Three lower bounds compared for a quadratic-plus-quartic potential on the line

(a) A particle on the line has H = −d²/dx² + V with V = 9x⁴ + 4x² (ħ²/2m = 1). E₀ is its lowest energy. Bound E₀ by a solvable potential, by a factorization and by Temple's inequality.
(b) E₀ is its lowest energy among odd states. The rest is as in (a).

Bounds are rounded outwards (lower ones down, upper ones up), and energy variances are rounded up. Gaps, percentages and ratios of misses come from the rounded numbers as printed.

(a) The ground state has no node, so work among even states. By symmetry all formulas are written for x > 0.

The harmonic potential V₀ = 25x²/4 has levels eₙ = (5/2)(4n + 1). Since
  V − V₀ + 9/64 = 9x⁴ − 9x²/4 + 9/64 = 9(x² − 1/8)² ≥ 0
min–max gives E₀ ≥ 5/2 − 9/64 = 151/64.

For real W(x), integrating ‖ψ′ + Wψ‖² by parts gives H = A†A + U, with A = d/dx + W and U = V + W′ − W² (W(0) = 0 leaves no boundary term). As A†A ≥ 0, E₀ ≥ inf U, and a number lies under U if the difference can be written with no negative term. With W = bx² + ax, U = (9 − b²)x⁴ − 2abx³ + (4 − a²)x² + 2bx + a, and inf U is largest near a = 2.66 and b = 0.814. For W = 9x²/10 + 53x/20,
  W′ = 9x/5 + 53/20 and W² = 81x⁴/100 + 477x³/100 + 2809x²/400
  U = 819x⁴/100 − 477x³/100 − 1209x²/400 + 9x/5 + 53/20
  U − 53/20 = x(x − 3/5)²(819x/100 + 5) + 29x³/500 + 291x²/10000 ≥ 0
so E₀ ≥ 53/20 = 2.65.

Let E₁ be the next level in this sector. The harmonic potential V₀ = 16x² has levels eₙ = 4(4n + 1). Since
  V − V₀ + 4 = 9x⁴ − 12x² + 4 = 9(x² − 2/3)² ≥ 0
min–max gives E₁ ≥ 20 − 4 = 16. If E₁ ≥ ρ, then (H − E₀)(H − ρ) ≥ 0, so a state of mean energy η < ρ and variance σ² gives Temple's bounds η − σ²/(ρ − η) ≤ E₀ ≤ η.

For ψ = φ = e^(−7x²/4), (H − 7/2)ψ = (9x⁴ − 33x²/4)φ. Averaging over the normalized φ², ⟨xⁿ⁺²⟩/⟨xⁿ⟩ = (n + 1)/7, so ⟨x²⟩ = 1/7, ⟨x⁴⟩ = 3/49, ⟨x⁶⟩ = 15/343 and ⟨x⁸⟩ = 15/343. Then
  (ψ, (H − 7/2)ψ) = ⟨9x⁴ − 33x²/4⟩ = 27/49 − 33/28 = −123/196
  ‖(H − 7/2)ψ‖² = ⟨81x⁸ − 297x⁶/2 + 1089x⁴/16⟩ = 1215/343 − 4455/686 + 3267/784 = 6669/5488
so η = 7/2 − 123/196 = 563/196 and σ² = 6669/5488 − (123/196)² < 0.822. Thus E₀ ≥ 563/196 − 0.822/(16 − 563/196) > 2.809.

So 2.809 ≤ E₀ ≤ 2.873, a gap of 2.2% of the zero-point energy. Numerically (uncertified) E₀ ≈ 2.8479. On the same scale the lower bounds 2.359, 2.650 and 2.809 miss it by 17%, 6.9% and 1.4%, and the upper by 0.88%. Here Temple's inequality comes 0.1979/0.0389 ≈ 5.1 times closer than the factorization.

(b) Writing ψ = xf(|x|) makes f a radial function in 3 dimensions, with ∇²f = f″ + 2f′/x and weight x². Below, x stands for |x|.

The harmonic potential V₀ = 49x²/4 has levels eₙ = (7/2)(4n + 3). Since
  V − V₀ + 121/64 = 9x⁴ − 33x²/4 + 121/64 = 9(x² − 11/24)² ≥ 0
min–max gives E₀ ≥ 21/2 − 121/64 = 551/64.

For real W(x), integrating ‖f′ + Wf‖² by parts gives H = A†A + U, with A = d/dx + W and U = V + div W − W², where div W = W′ + 2W/x (it is enough to treat f that vanish near x = 0). With W = kx² + bx + a, U = (9 − k²)x⁴ − 2bkx³ + (−2ak − b² + 4)x² + (4k − 2ab)x + 3b − a² + 2a/x, and inf U is largest near a = 0.189, b = 2.21 and k = 1.79. For W = 7x²/4 + 9x/4 + 7/40,
  div W = 7x + 27/4 + 7/(20x) and W² = 49x⁴/16 + 63x³/8 + 227x²/40 + 63x/80 + 49/1600
  U = 95x⁴/16 − 63x³/8 − 67x²/40 + 497x/80 + 10751/1600 + 7/(20x)
  x(U − 471/50) = 95x⁵/16 − 63x⁴/8 − 67x³/40 + 497x²/80 − 4321x/1600 + 7/20 = (x − 3/10)²[(x − 4/5)²(95x/16 + 67/16) + (x − 607/640)² + 7359/409600] + (1/8)(x − 9/20)² + 67x/32000 + 73/80000 ≥ 0
so E₀ ≥ 471/50 = 9.42.

The harmonic potential V₀ = 16x² has levels eₙ = 4(4n + 3). Since
  V − V₀ + 4 = 9x⁴ − 12x² + 4 = 9(x² − 2/3)² ≥ 0
min–max gives E₁ ≥ 28 − 4 = 24.

For f = φ = e^(−2x²), (H − 12)f = (9x⁴ − 12x²)φ. Averaging over the normalized φ², ⟨xⁿ⁺²⟩/⟨xⁿ⟩ = (n + 3)/8, so ⟨x²⟩ = 3/8, ⟨x⁴⟩ = 15/64, ⟨x⁶⟩ = 105/512 and ⟨x⁸⟩ = 945/4096. Then
  (f, (H − 12)f) = ⟨9x⁴ − 12x²⟩ = 135/64 − 9/2 = −153/64
  ‖(H − 12)f‖² = ⟨81x⁸ − 216x⁶ + 144x⁴⟩ = 76545/4096 − 2835/64 + 135/4 = 33345/4096
so η = 12 − 153/64 = 615/64 and σ² = 33345/4096 − (153/64)² = 621/256. Thus E₀ ≥ 615/64 − (621/256)/(24 − 615/64) > 9.440.

So 9.440 ≤ E₀ ≤ 9.610, a gap of 1.8% of the height above the bottom of the well. Numerically (uncertified) E₀ ≈ 9.5435. On the same scale the lower bounds 8.609, 9.420 and 9.440 miss it by 9.8%, 1.3% and 1.1%, and the upper by 0.70%. Here Temple's inequality comes 0.1235/0.1035 ≈ 1.2 times closer than the factorization.